A two-dimensional exciton moving across a magnetic field

An electron and a hole with mass ratio m_h/m_e = 1 have pseudomomentum K = 0.5 across a field B = 0.5, which puts their guiding centres K/B = 1 apart. In units with reduced mass and Coulomb coupling 1, their relative motion has H = ½p² + 0.03125(x − 1)² + 0.03125y² − 1/r. Enclose E, the lowest level with odd parity under y → −y, in the 2D continuum.

Bounds, including intermediate ones, are rounded outwards (lower ones down, upper ones up). Gaps and percentages come from the printed numbers.

Expanded, H = H₀ − 1/r with H₀ = ½p² + 0.03125r² − 0.0625x + 0.03125. Its normal modes have Ω = 0.25 along x; Ω = 0.25 along y, with one quantum of 0.25 for the odd parity. So its spectrum in the sector starts at E₀ = 0.5.

Dropping the harmonic terms leaves the Coulomb level n = 3/2, so E ≥ −2/9. Giving 0.345p² to the attraction puts its level n = 3/2 at −(2/9)/0.69. Then H₀ − 0.345p² starts at 0.5·√0.31 ≥ 0.2783. Together, E ≥ −0.0438. From above, the trial function r e^(−λr) with n, abs(m) = 3/2, 1 has ⟨H⟩ = 0.5λ² − (2/3)λ + 0.03125 + (5/32)/λ², and λ = 0.99 gives E ≤ 0.0208.

To prove E ≥ ε, show that H − ε has no negative eigenvalue. For a share t of the kinetic energy, write H − ε = [t(p² + λ²)/2 − 1/r] + W. The bracket is diagonal in the Sturmians, which are Coulomb functions with the common exponent λ and ⟨1/r⟩ = 1. Its entries are tλn − 1, with n = radial nodes + |m| + ½, so only the first few are negative. If W ≥ 0, then W ≥ WP(PWP)⁻¹PW for any projector P (Aronszajn), and with P on a few Sturmians that leaves a finite matrix. For one function φ, with w = ⟨s, Wφ⟩ on each Sturmian s, the determinant changes sign, so that one negative eigenvalue is lifted, if ⟨φ, Wφ⟩ + Σw²/(tλn − 1) < 0. Sturmians left out of a table have w = 0.

Take t = 0.562, λ = 1.1 and ε = −0.01. Then H₀ − 0.281p² starts at 0.5·√0.438 ≥ 0.33090. That is at least ε + tλ²/2 = 0.33001, so W ≥ 0. For the single Sturmian φ with n, abs(m) = 3/2, 1,
  Wφ = [0.7227/r − 0.56375 + 0.03125r² − 0.0625x]φ.
The table has each operator's element between s and φ at λ = 1. By scaling, w is their sum with the weights −0.56375/1.1 = −0.5125, 0.03125/1.1³ ≈ 0.023479 and −0.0625/1.1² ≈ −0.051653, plus 0.7227 for s = φ.
s (n, abs(m)) | overlap | r² | x | w | tλn − 1 | w²/(tλn − 1)
3/2, 1 | 3/2 | 15/2 | 0 | 0.13004 | −0.0727 | −0.23261
5/2, 1 | −√3/2 | −15√3/2 | 0 | 0.13884 | 0.5455 | 0.035337
5/2, 2 | 0 | 0 | 5√3/4 | −0.11183 | 0.5455 | 0.022926
7/2, 1 | 0 | 15√6/4 | 0 | 0.21567 | 1.1637 | 0.039970
7/2, 2 | 0 | 0 | −√15/4 | 0.050013 | 1.1637 | 0.0021494
9/2, 1 | 0 | −3√10/4 | 0 | −0.055685 | 1.7819 | 0.0017402
The last column and ⟨φ, Wφ⟩ = 0.13004 add up to −4.5e-4 < 0. That lifts the bracket's only negative entry, so E ≥ −0.01.

A mixture φ = Σ c·s does better, at t = 0.5, λ = 1.2 and ε = −0.008. Then H₀ − 0.25p² starts at 0.5·√0.5 ≥ 0.35355. That covers ε + tλ²/2 = 0.352. With ⟨X⟩ for ⟨s, Xφ⟩ at λ = 1.2,
  w = ⟨s, Wφ⟩ = 0.6·n·c − 0.68075⟨1⟩ + 0.03125⟨r²⟩ − 0.0625⟨x⟩.
s (n, abs(m)) | c | ⟨1⟩ | ⟨r²⟩ | ⟨x⟩ | w | tλn − 1 | w²/(tλn − 1)
3/2, 1 | 20 | 27.165 | 104.04 | 1.5035 | 2.665 | −0.1 | −71.02
5/2, 1 | −3 | −19.505 | −187.83 | −2.6042 | 3.071 | 0.5 | 18.86
5/2, 2 | 1 | 2.083 | 15.19 | 36.04 | −1.696 | 0.5 | 5.753
7/2, 1 | −1 | 0.6189 | 128.4 | 1.841 | 1.376 | 1.1 | 1.721
7/2, 2 | 0 | −0.9317 | −20.38 | −18.16 | 1.132 | 1.1 | 1.165
7/2, 3 | 0 | 0 | 0 | 3.328 | −0.2080 | 1.1 | 0.039
9/2, 1 | 0 | 1.614 | −10.13 | −0.4755 | −1.386 | 1.7 | 1.130
9/2, 2 | 0 | 0 | 11.767 | −2.1465 | 0.5019 | 1.7 | 0.15
9/2, 3 | 0 | 0 | 0 | −1.258 | 0.07863 | 1.7 | 0.0036
11/2, 1 | 0 | 0 | −25.41 | 0 | −0.7941 | 2.3 | 0.27
11/2, 2 | 0 | 0 | −2.568 | 2.179 | −0.2164 | 2.3 | 0.020
13/2, 1 | 0 | 0 | 8.120 | 0 | 0.2538 | 2.9 | 0.022
Here Σ cw = 41.02 and the last column sums to −41.89. Their total is negative, so E ≥ −0.008.

Now P takes all Sturmians with n ≤ N. The upper bound is Rayleigh–Ritz's in the same shells, with its own λ, and both are checked in interval arithmetic.
N | functions | λ | t | lower | upper | gap/binding | seconds, given λ
3/2 | 1 | 1.1 | 0.562 | −0.0099 | 0.021 | 0.061 | 0.02
5/2 | 3 | 1.5 | 0.362 | −0.0081 | −0.0005 | 0.015 | 0.02
7/2 | 6 | 1.8 | 0.2684 | −0.00734 | −0.0053 | 0.0040 | 0.02
11/2 | 15 | 1.8 | 0.2682 | −0.006862 | −0.006768 | 1.9e-4 | 0.03
15/2 | 28 | 1.8 | 0.2682 | −0.0068370 | −0.0068298 | 1.4e-5 | 0.03
21/2 | 55 | 2 | 0.2236 | −0.00683322 | −0.00683311 | 2.2e-7 | 0.05
The binding energy obeys 0.50683311 ≤ E₀ − E ≤ 0.50683322, and relative gaps use its lower end. The earlier lower bounds fall short of the best upper one by 42% (free atom), 7.3% (shared kinetic energy), 0.62% (one-function projection) and 0.23% (mixture).

Perturbation theory from −2/9 adds 49/128 at first order, and −0.8829 (|m| = 1) and −0.06798 (|m| = 2) at second order. Its total, −0.790, is below the best lower bound by 155% of the binding energy.

Keeping only the lowest angular momenta, at N = 15/2 and the same λ, with t searched afresh:
max abs(m) | its weight in ψ at N = 21/2 (uncertified) | lower | upper
1 | 0.9740 | −0.0098 | 0.005
2 | 0.0255 | −0.006853 | −0.00653
3 | 4.1e-4 | −0.0068371 | −0.0068248
4 | 5.0e-6 | −0.0068370 | −0.0068298
5 | 5.0e-8 | −0.0068370 | −0.0068298

The best Ritz function's moments (uncertified), with the first trial's in brackets, are ⟨1/r⟩ ≈ 0.619 (0.660), ⟨x²⟩ ≈ 1.34 (1.28), ⟨y²⟩ ≈ 3.53 (3.83) and ⟨x⟩ ≈ 0.353 (0).

Other levels, bounded the same way:
sector | level | lower | upper | level − E ≥ | ≤
even in y | 1 | −1.95748 | −1.95747 | −1.95065 | −1.95063

The sector's lowest level of H + gx is concave in g, and its slope is the mean ⟨x⟩. So the chords between lower bounds at ±g and E ≤ −0.00683311 enclose that mean.
g | lower at g | lower at −g | mean ≥ | ≤
0.02 | −0.00096035 | −0.01513892 | 0.29 | 0.42
0.002 | −0.00613923 | −0.00755148 | 0.346 | 0.360
0.0002 | −0.00676273 | −0.00690396 | 0.3519 | 0.3543
The exciton's velocity is dE/dK = 0.125·(1 − ⟨x⟩), so 0.08071 ≤ dE/dK ≤ 0.08102, against 0.125 without the field.